Nucleation of superconductivity in a film in a reversing magnetic field

The linearized Ginzburg–Landau operator H = −∂²/∂x² + (−i∂/∂y − A(x))² acts in the continuum strip, with ∂ψ/∂x = 0 at x = 0 and ∂ψ/∂x = 0 at x = 2.5. The field B = A′ is 2 for 0 < x < 0.5 and −2 for 0.5 < x < 2.5, and A(0) = 0. Enclose E, the bottom of the spectrum.

Bounds are rounded outwards (lower ones down, upper ones up), and the least values of G and the parabolas' minima are rounded down. Gaps come from the printed numbers.

Here A = 2x and −2x + 2 in turn. For ψ = e^(iky)f(x), the potential for f is (A − k)², with lowest level E(k).

From above, take f = 8 − 2x − x² on 0 < x < 2, and 0 elsewhere.
x | ∫f² | ∫f′² | ∫Af² | ∫A²f²
0 to 0.5 | 4411/160 | 19/6 | 12493/960 | 28267/3360
0.5 to 2 | 4293/160 | 63/2 | 1539/320 | 12069/1120
The best k is ⟨A⟩ ≈ 0.3276, with energy 0.6373 + 0.3527 − 0.1073, so E ≤ 0.883.

At k = 0.3, for any continuous F, expanding ∫(f′ + Ff)² ≥ 0 bounds E(k) by the least of G = F′ − F² + (A − 0.3)².
x | F | G | least
0 to 0.25 | 0.6x | 0.69 − 1.2x + 3.64x² | 0.591
0.25 to 0.5 | 0.01 + 0.56x | 0.6499 − 1.2112x + 3.6864x² | 0.577
0.5 to 0.75 | −0.09 + 0.76x | 3.6419 − 6.6632x + 3.4224x² | 0.569
0.75 to 1 | −0.3 + 1.04x | 3.84 − 6.176x + 2.9184x² | 0.582
1 to 1.25 | −0.3 + 1.04x | 3.84 − 6.176x + 2.9184x² | 0.572
1.25 to 1.5 | −0.15 + 0.92x | 3.7875 − 6.524x + 3.1536x² | 0.560
1.5 to 1.75 | 0.63 + 0.4x | 2.8931 − 7.304x + 3.84x² | 0.577
1.75 to 2 | 2.87 − 0.88x | −6.2269 − 1.7488x + 3.2256x² | 0.591
2 to 2.25 | 8.07 − 3.48x | −65.7149 + 49.3672x − 8.1104x² | 0.577
2.25 to 2.5 | 16.44 − 7.2x | −274.5836 + 229.936x − 47.84x² | 0.582
The boundary terms have the right sign, as F(0) = 0 ≥ 0 and F(2.5) = −1.56 ≤ 0, so E(0.3) ≥ 0.560, against an uncertified estimate of 0.766.

A ranges from −3 to 1, and beyond those k the potential only rises. In between, E(k) − k² is a minimum of functions linear in k, so it's concave and lies above its chords. Fine step potentials bound E(k) at each node:
k | E(k) ≥ | parabola below E back to the last node (rounded) | its minimum
−3 | 1.999 | – | –
−1.8 | 1.173 | k² + 4.1117k + 5.3340 | 1.107 at −2.06
−1 | 1.334 | k² + 3.0013k + 3.3353 | 1.083 at −1.50
0 | 0.827 | k² + 0.4930k + 0.8270 | 0.766 at −0.25
0.3 | 0.766 | k² − 0.5033k + 0.8270 | 0.763 at 0.25
1 | 1.183 | k² − 0.7043k + 0.8873 | 0.763 at 0.35
The weakest stretch, 0.3 to 1, gives E ≥ 0.763.

Finite elements at k = 0.291 give E ≤ 0.76614. Adding nodes where the bound is weakest, with each E(k) bounded to five places:
nodes | weakest k | lower | gap/max abs(B) | seconds
2 | −0.90 | −2.5 | 1.6 | 0.05
4 | −1.83 | 0.63 | 0.068 | 0.08
7 | 0.25 | 0.7637 | 0.0012 | 0.1
9 | 0.28 | 0.76600 | 7.0e-5 | 0.2
With 9 nodes, the parabolas stay above the unrounded upper bound outside [0.24, 0.4], so any minimizing k lies there.

At k = 0.291, ⟨x⟩ ≈ 0.61, ⟨(A − k)²⟩ ≈ 0.321 and E″ ≈ 1.5, and the regions hold 0.4723 and 0.5277 of the state (uncertified).